At which order in the interaction does each density-matrix bound fail? Pentazole (N₅H), (10e, 10o)

The model geometry is planar C2v, with these bond lengths in Å: N1–N2, N1–N5 1.32; N2–N3, N4–N5 1.27; N3–N4 1.32; N1–H 1.01. Angle: N5–N1–N2 110°. H is the Coulomb Hamiltonian of 10 electrons in the 10 active orbitals of a ¹A₁ CASSCF/cc-pVDZ solution, with 13 inner orbitals (7 a₁, 1 b₁, 5 b₂) kept full. The orbitals listed are the canonical Hartree–Fock orbitals of this H. This finite model is defined by its integrals in double precision, and its lower bounds say nothing about the continuum.

Orbitals (C2v labels; main atomic weights):
1 (a₁): σ(N1–N2, N1–N5); N2/N5 2p 40%, N1 2p 26%, N1 2s 19%
2 (a₁): σ(N3–N4); N3/N4 2p 80%
3 (b₂): σ(N1–N2, N1–N5); N2/N5 2p 53%, N1 2p 44%
4 (b₁): π(N3–N4); N3/N4 2p 82%, N1 2p 10%
5 (a₂): π(N2–N3, N4–N5); N2/N5 2p 72%, N3/N4 2p 27%
6 (b₁): π*(N–N); N2/N5 2p 61%, N1 2p 21%
7 (a₂): π*(N–N); N3/N4 2p 72%, N2/N5 2p 27%
8 (b₂): σ*(N–N); N3/N4 2p 32%, N1 2p 24%, N2/N5 2p 15%
9 (a₁): σ*(N1–N2, N1–N5); N2/N5 2p 46%, N1 2s 26%
10 (b₂): σ*(N–N); N3/N4 2p 38%, N2/N5 2p 23%, N1 2p 21%

The determinant Φ with occupations |2222200000⟩ lies at −272.7373 hartree. E is H's lowest singlet eigenvalue, in millihartree (mEh) from there, and −E will be called the correlation energy. Now let F be Φ's Fock operator and H(λ) = F + λ(H − F), with integrals again in double precision. E(λ) is its lowest singlet eigenvalue minus ⟨Φ|H(λ)|Φ⟩. How do the lower bounds on E(λ)/λ² depend on λ?

Energy bounds are rounded outwards (lower ones down, upper ones up). The gaps and percentages that follow come from the printed numbers.

⟨H⟩ is linear in the one- and two-electron density matrices (the moments), so its minimum under conditions that every state obeys is a lower bound, here certified in interval arithmetic. The minimizing moments are called the optimum. With annihilators a, occupations n = a†a and their total N, ⟨B†B⟩ ≥ 0 for any linear combination B of monomials aa (D), a†a† (Q) or a†a (G). For aaa (T1) or a†aa (T2), the three-electron terms cancel in ⟨B†B + BB†⟩ ≥ 0. The moments are spin-invariant, and obey the sum rules ⟨X(N − 10)⟩ = ⟨XS_z⟩ = 0 for X = 1 or a†a.

The orbital energies are −1069, −789, −772, −541, −474, 164, 254, 645, 669, 847 mEh. As λ → 0, E/λ² tends to the MP2 energy. In it, moving electrons i,j → a,b gives −c(x² + y² − xy)/Δ, with the repulsion integrals x = (i,a|j,b) and y = (i,b|j,a), the rise Δ in orbital energies, and c = 1, 2 or 4 orderings of the indices. The largest terms are:
3,5 → 6,9: (3,6|5,9) = −7 and (3,9|5,6) = −75, so −4×(7² + 75² − 7×75)/2079 = −9.9
4,5 → 6,7: (4,6|5,7) = −66 and (4,7|5,6) = −18, so −4×(66² + 18² − 66×18)/1433 = −9.7
5,5 → 6,6: (5,6|5,6) = 110, so −110²/1276 = −9.5
2,4 → 7,10: (2,7|4,10) = −12 and (2,10|4,7) = −80, so −4×(12² + 80² − 12×80)/2431 = −9.2
2,4 → 7,8: (2,7|4,8) = 12 and (2,8|4,7) = 76, so −4×(12² + 76² − 12×76)/2229 = −9.0
4,4 → 7,7: (4,7|4,7) = 113, so −113²/1590 = −8.0
1,3 → 8,9: (1,8|3,9) = 45 and (1,9|3,8) = 75, so −4×(45² + 75² − 45×75)/3155 = −5.4
From unrounded integrals, all terms add up to −116.32 (uncertified).

Bounds on E/λ², from above by the numerically exact full-CI state Ψ, with each gap as a share of that correlation energy. Pauli caps each spin orbital at one electron, and – was not solved.
λ | weight of Φ | upper | D+Pauli | DQ | DG | DQG | DQG+T1 | DQG+T1+T2
1/32 | 0.99995 | −117.14 | −125247 (106821%) | −792 (576%) | −137.5 (17%) | −133.78 (14%) | −123.28 (5.2%) | –
1/16 | 0.99978 | −117.97 | −63457 (53691%) | −785 (565%) | −138.5 (17%) | −134.75 (14%) | −124.10 (5.2%) | –
1/8 | 0.9991 | −119.7063 | −32585 (27121%) | −772 (545%) | −140.5 (17%) | −136.78 (14%) | −125.80 (5.1%) | −119.7143 (0.0067%)
1/4 | 0.9961 | −123.3867 | −17172 (13817%) | −754 (511%) | −144.9 (17%) | −141.18 (14%) | −129.52 (5.0%) | −123.4236 (0.030%)
1/2 | 0.9819 | −131.7684 | −9494 (7105%) | −748 (468%) | −155.2 (18%) | −151.47 (15%) | −138.41 (5.0%) | −131.9638 (0.15%)
1 | 0.896 | −154.352 | −5476 (3448%) | −2441 (1481%) | −183.4 (19%) | −179.7 (16%) | −164.00 (6.3%) | −155.661 (0.85%)
2 | 0.024 | −269.07 | −3400 (1164%) | −2777 (932%) | −298.4 (11%) | −294.3 (9.4%) | −280.66 (4.3%) | −272.88 (1.4%)
−1/2 | 0.9887 | −105.3194 | −18499 (17465%) | −2984 (2733%) | −126.0 (20%) | −122.80 (17%) | −112.79 (7.1%) | −105.4599 (0.13%)
−1 | 0.960 | −97.818 | −10992 (11137%) | −7716 (7788%) | −124.5 (27%) | −121.7 (24%) | −109.16 (12%) | −98.744 (0.95%)
seconds at λ = 1 | – | – | 0.2 | 0.2 | 0.3 | 0.3 | 0.9 | 7.9

If a gap in E goes as λᵖ, then doubling λ multiplies the gap in E/λ² by 2ᵖ⁻².
conditions | λ | p
D+Pauli | 1/32 to 1/16 | 2 + log₂(63339.03/125129.86) = 1.0
DQ | 1/32 to 1/16 | 2 + log₂(667.03/674.86) = 2.0
DG | 1/32 to 1/16 | 2 + log₂(20.53/20.36) = 2.0
DQG | 1/32 to 1/16 | 2 + log₂(16.78/16.64) = 2.0
DQG+T1 | 1/32 to 1/16 | 2 + log₂(6.13/6.14) = 2.0
DQG+T1+T2 | 1/8 to 1/4 | 2 + log₂(0.0369/0.0080) = 4.2
To judge by these couplings: D+Pauli fails already at first order; DQ, DG, DQG and DQG+T1 get the second-order (MP2) term wrong; DQG+T1+T2 has an error that falls much faster than λ².

An eigenvalue is the least value of a condition's mean square over B with coefficients of norm 1. These are uncertified, like the moments below (– if above −10⁻⁵).
λ | 1/8 | 1/4 | 1/2 | 1 | 2 | −1/2 | −1
G at the DQ optimum | −0.028 | −0.11 | −0.41 | −4.0 | −4.0 | −4.0 | −4.0
T1 at the DQG optimum | −0.00011 | −0.00045 | −0.0021 | −0.012 | −0.096 | −0.0012 | −0.0056
T2 at the DQG optimum | −0.00026 | −0.0011 | −0.0052 | −0.024 | −0.14 | −0.0021 | −0.0090

At λ = 1/4, the DQ optimum violates G, for example on orbitals 6, 7 [π*(N–N)]. Take B₁ = a†₆↑a₇↑ and B₂ = a†₇↓a₆↓.
rounded mean of | Ψ | DQ
B₁†B₁ = (1−n₆↑)n₇↑ = n₇↑ − n₆↑n₇↑ | 0.001 | 0.000
B₂†B₂ = n₆↓(1−n₇↓) = n₆↓ − n₆↓n₇↓ | 0.001 | 0.000
B₁†B₂ = a†₇↑a₆↑a†₇↓a₆↓ = a†₇↑a†₇↓a₆↓a₆↑ | 0.001 | 0.006
In the last column B₁ has a mean square of about zero, which by Cauchy–Schwarz leaves no room for such a cross term. For B = B₁ − B₂, ⟨B†B⟩ = 0.000 + 0.000 − 2×0.006 = −0.012, against 0.000 in Ψ.

At λ = 1/4, the DQG optimum violates T1, for example on orbitals 4 [π(N3–N4)], 5 [π(N2–N3, N4–N5)] and 7 [π*(N–N)]. Take B₁ = a₇↑a₄↓a₄↑ and B₂ = a₇↑a₅↓a₅↑ (braces are anticommutators).
rounded mean of | Ψ | DQG
{B₁†, B₁} = n₄↑n₄↓n₇↑ + (1−n₄↑)(1−n₄↓)(1−n₇↑) = 1 − n₄↑ − n₄↓ − n₇↑ + n₄↑n₄↓ + n₄↑n₇↑ + n₄↓n₇↑ | 0.00039 | 0.00037
{B₂†, B₂} = n₅↑n₅↓n₇↑ + (1−n₅↑)(1−n₅↓)(1−n₇↑) | 0.00122 | 0.00026
{B₁†, B₂} = [n₇↑ + (1−n₇↑)]a†₄↑a†₄↓a₅↓a₅↑ = a†₄↑a†₄↓a₅↓a₅↑ | 0.00056 | 0.00054
In the last column the cross term's size exceeds the Cauchy–Schwarz limit √(0.00037×0.00026) = 0.00031. For B = B₁ − B₂, ⟨B†B + BB†⟩ = 0.00037 + 0.00026 − 2×0.00054 = −0.00045, against 0.00049 in Ψ.

At λ = 2, the DQ optimum violates G, for example on orbitals 4 [π(N3–N4)] and 5 [π(N2–N3, N4–N5)]. For B = a†₄↑a₅↑, B†B = (1−n₄↑)n₅↑ = n₅↑ − n₄↑n₅↑ has the mean 0.338 in Ψ, but −1.497 in that optimum.

At λ = 2, the DQG optimum violates T1, for example on orbitals 4 [π(N3–N4)], 5 [π(N2–N3, N4–N5)] and 6, 7 [π*(N–N)]. Take B₁ = a₇↓a₇↑a₅↑ and B₂ = a₆↑a₅↑a₄↓.
rounded mean of | Ψ | DQG
{B₁†, B₁} = n₅↑n₇↑n₇↓ + (1−n₅↑)(1−n₇↑)(1−n₇↓) = 1 − n₅↑ − n₇↑ − n₇↓ + n₅↑n₇↑ + n₅↑n₇↓ + n₇↑n₇↓ | 0.327 | 0.221
{B₂†, B₂} = n₄↓n₅↑n₆↑ + (1−n₄↓)(1−n₅↑)(1−n₆↑) | 0.098 | 0.067
{B₁†, B₂} = −[n₅↑ + (1−n₅↑)]a†₇↑a†₇↓a₆↑a₄↓ = −a†₇↑a†₇↓a₆↑a₄↓ | −0.164 | −0.154
In the last column the cross term's size exceeds the Cauchy–Schwarz limit √(0.221×0.067) = 0.122. For B = B₁ + 2B₂, ⟨B†B + BB†⟩ = 0.221 + 4×0.067 − 4×0.154 = −0.127, against 0.063 in Ψ.

At λ = −1, the DG optimum violates Q, for example on orbitals 5 [π(N2–N3, N4–N5)] and 6, 7 [π*(N–N)]. Take B₁ = a†₇↑a†₇↓, B₂ = a†₆↑a†₆↓ and B₃ = a†₅↑a†₅↓.
rounded mean of | Ψ | DG
B₁†B₁ = (1−n₇↑)(1−n₇↓) = 1 − n₇↑ − n₇↓ + n₇↑n₇↓ | 0.982 | 0.976
B₂†B₂ = (1−n₆↑)(1−n₆↓) = 1 − n₆↑ − n₆↓ + n₆↑n₆↓ | 0.983 | 0.976
B₃†B₃ = (1−n₅↑)(1−n₅↓) = 1 − n₅↑ − n₅↓ + n₅↑n₅↓ | 0.008 | 0.008
B₁†B₂ = a₇↓a₇↑a†₆↑a†₆↓ = a†₆↑a†₆↓a₇↓a₇↑ | 0.006 | 0.010
B₁†B₃ = a₇↓a₇↑a†₅↑a†₅↓ = a†₅↑a†₅↓a₇↓a₇↑ | 0.051 | 0.070
B₂†B₃ = a₆↓a₆↑a†₅↑a†₅↓ = a†₅↑a†₅↓a₆↓a₆↑ | 0.071 | 0.085
For B = B₁ + B₂ − 10B₃, the last column gives ⟨B†B⟩ = 0.976 + 0.976 + 100×0.008 + 2×0.010 − 20×0.070 − 20×0.085 = −0.328, against 0.337 in Ψ.

The DQ gap is 79 times the DG gap with repulsion (λ = 1), and 286 times it with attraction (λ = −1).